Fermions at fillings 1/6, 3/10 and 1/2 of the n = 2 Landau level, with dipolar repulsion

Spin-polarized fermions on the infinite plane are confined to the n = 2 Landau level, with ν particles per flux quantum. Lengths are in magnetic lengths. Parallel dipoles stand side by side in a frozen Gaussian transverse state with oscillator length 0.3. The net contact term is tuned to zero, and the rest falls as 1/r³. The pair potential is v(r) = (4/√π) ∫₀^∞ s² exp(−s²r²) ds/(1 + 0.18s²)^(3/2). The level's form factor is F = 1 − x + (1/8)x², with x = k². We bound ε, the least interaction energy per particle less the uniform mean field, in this projected model.

Bounds are rounded outwards: lower ones and their terms down, and upper ones (the trial states' energies) up. Gaps and percentages come from the printed numbers.

The guiding centres Rⱼ have a structure factor s = ⟨|Σⱼ exp(ik·Rⱼ)|²⟩/N ≥ 0, averaged over angles and without the mean density's peak. Write x = k² and [f] = ∫s f exp(−x/2) dx. A particle has on average aₘ = 2ν − 2(−1)ᵐ + [Lₘ] ≥ 0 partners of relative angular momentum m, with Laguerre's Lₘ(x). The statistics make aₘ = 0 for even m. With U = (1 − x + (1/8)x²)² v̂/(4π), ε = ε₀ + [U]/2, where ε₀ = −½∫U exp(−x/2) dx = −0.59064, rounded down. Since s ≥ 0, any W ≤ U has [W] ≤ [U]. A certificate is a W whose moment the constraints bound from below. Interval arithmetic proves each inequality for all x > 0.

Those are the pair constraints. For three-fermion operators O, ⟨O†O + OO†⟩ ≥ 0 gives matrix conditions on the same unknowns. T2 is for a pair with odd m and a hole with angular momentum j about it, up to some m + j. Its diagonal is aₘ/4 + [ψ] ≥ 1, where ψ = 2(i!/(i + l)!) xˡ Lᵢ⁽ˡ⁾(x)² exp(−x/2), i = min(m, j) and l = |m − j|. T1 is for three particles, up to some total angular momentum, and starts with 3a₁ + a₃ ≥ 16 − 16/(3ν).

ν = 1/6.
W = 0.24L₀ + 0.135L₂ + 0.047L₃ + 0.193L₄ + 0.035L₅ = 0.65 − 1.358x + 1.784x²/2 − 1.169x³/6 + 0.368x⁴/24 − 0.035x⁵/120 ≤ U

x | 0.5 | 1.3 | 2 | 5.2 | 7 | 13.3
U | 0.2904 | 0.0070 | 0.2026 | 0.4157 | 0.0087 | 40.53
W | 0.1706 | 0.0067 | 0.1793 | 0.4152 | −0.0625 | 40.40

So [W] = 0.972 − 1.3ν + 0.047a₃ + 0.035a₅, and ε ≥ −0.59064 + 0.37766 = −0.21298.

ν = 3/10. Use T2 for m = 3 and j = 2, with ψ = (2/3)x(3 − 3x + (1/2)x²)² exp(−x/2). The optimum with pair constraints alone violates it, with a₃/4 + [ψ] = 0.823.
W = 0.2371L₀ + 0.1245L₂ + 0.053875L₃ + 0.1946L₄ + 0.0297L₅ + 0.0383ψ = 0.639775 − 1.337525x + 1.750725x²/2 − 1.129275x³/6 + 0.3431x⁴/24 − 0.0297x⁵/120 + 0.0383ψ ≤ U

x | 0.5 | 1 | 1.4 | 2 | 3.1 | 4 | 6.5 | 10
U | 0.2904 | 0.0145 | 0.0210 | 0.2026 | 0.5858 | 0.6731 | 0.0273 | 5.878
W | 0.1935 | 0.0073 | 0.0209 | 0.2001 | 0.5856 | 0.6700 | 0.0270 | 5.707

So [W] = 0.98355 − 1.27955ν + 0.0443a₃ + 0.0297a₅ + 0.0383(a₃/4 + [ψ] − 1), and ε ≥ −0.59064 + 0.29984 = −0.29080.

ν = 1/2. Use T2 for m = 1 and j = 1, with ψ = 2(1 − x)² exp(−x/2). The optimum with pair constraints alone violates it, with a₁/4 + [ψ] = 0.822.
W = 0.16L₀ + 0.03325L₁ + 0.102L₂ + 0.164L₄ + 0.02L₅ + 0.133ψ = 0.47925 − 0.99325x + 1.286x²/2 − 0.856x³/6 + 0.264x⁴/24 − 0.02x⁵/120 + 0.133ψ ≤ U

x | 0.5 | 1 | 1.5 | 2 | 4 | 6.3 | 10 | 16.3
U | 0.2904 | 0.0145 | 0.0413 | 0.2026 | 0.6731 | 0.0663 | 5.878 | 122
W | 0.1780 | −0.0028 | 0.0405 | 0.1919 | 0.6329 | 0.0635 | 5.659 | 122

So [W] = 0.8785 − 0.9585ν + 0.02a₅ + 0.133(a₁/4 + [ψ] − 1), and ε ≥ −0.59064 + 0.19962 = −0.39102.

Upper bounds come from Hartree–Fock states. Uniform occupation gives νε₀, and each density wave adds its direct energy less its exchange. Each crystal starts as named and is iterated towards self-consistency, which changes its pattern where marked. One crystal that converged poorly, and one with nearly the same aₘ as another, are left out.

State | ν = 1/6 | ν = 3/10 | ν = 1/2
uniform occupation | −0.0984 | −0.1771 | −0.2953
stripes | −0.1566 (period 5.8) | −0.2408 (period 6) | −0.3494 (period 6.2)
triangular Wigner crystal | −0.1750 | −0.2088 | −0.3210 (relaxed to another pattern)
triangular crystal of 2-particle bubbles | −0.1522 | −0.2547 | −0.3282
triangular crystal of 3-particle bubbles | – | −0.2402 | −0.3436
triangular crystal of 4-particle bubbles | – | – | −0.3419

Optimized lower bounds follow, first from the pair constraints up to a given m, and last with one group of them left out.

Constraints | ν = 1/6 | ν = 3/10 | ν = 1/2 | Time
s ≥ 0 alone | −0.5907 | −0.5907 | −0.5907 | –
m ≤ 1 | −0.5907 | −0.5907 | −0.5907 | 0.09 s
m ≤ 3 | −0.5907 | −0.5907 | −0.5907 | 0.09 s
m ≤ 5 | −0.2119 | −0.2968 | −0.4029 | 0.05 s
m ≤ 7 | −0.1931 | −0.2895 | −0.4003 | 0.05 s
m ≤ 11 | −0.1914 | −0.2882 | −0.3996 | 0.07 s
m ≤ 15 | −0.1913 | −0.2878 | −0.3993 | 0.1 s
m ≤ 19 | −0.1911 | −0.2878 | −0.3993 | 0.1 s
pairs and T1 to 15 | −0.1911 | −0.2878 | −0.3746 | 0.3 s
pairs and T2 to 4 | −0.1911 | −0.2878 | −0.3900 | 0.1 s
pairs and T2 to 10 | −0.1909 | −0.2840 | −0.3773 | 0.4 s
pairs and T1 to 15 and T2 to 16 | −0.1906 | −0.2816 | −0.3701 | 1.4 s
m ≤ 19 without the statistics' zeros | −0.1912 | −0.2893 | −0.4023 | –
m ≤ 19 without aₘ ≥ 0 | −0.2735 | −0.3242 | −0.4004 | –

With gaps relative to the best trial state's gain over uniform occupation:
At ν = 1/6, −0.1906 ≤ ε ≤ −0.1750 (20%); T1 and T2 close 3.1% of the gap that pairs leave.
At ν = 3/10, −0.2816 ≤ ε ≤ −0.2547 (35%); T1 and T2 close 19% of the gap that pairs leave.
At ν = 1/2, −0.3701 ≤ ε ≤ −0.3494 (38%); T1 and T2 close 59% of the gap that pairs leave.

The first amplitudes at the relaxations' optima are uncertified, and 0 means under 0.0005.

m | 1 | 3 | 5 | 7
pseudopotential Vₘ | 0.100 | 0.113 | 0.0768 | 0.0205
ν = 1/6: aₘ with pair constraints | 0 | 0 | 0 | 0
with T1 and T2 | 0 | 0 | 0 | 0
in the best trial state | 0.003 | 0.05 | 0.28 | 0.81
ν = 3/10: aₘ with pair constraints | 0.85 | 0 | 0 | 1.87
with T1 and T2 | 1.00 | 0 | 0 | 2.80
in the best trial state | 1.02 | 0.20 | 0.73 | 1.33
ν = 1/2: aₘ with pair constraints | 2.11 | 0.88 | 0 | 5.42
with T1 and T2 | 1.85 | 1.33 | 0.84 | 3.36
in the best trial state | 1.96 | 1.29 | 1.61 | 1.96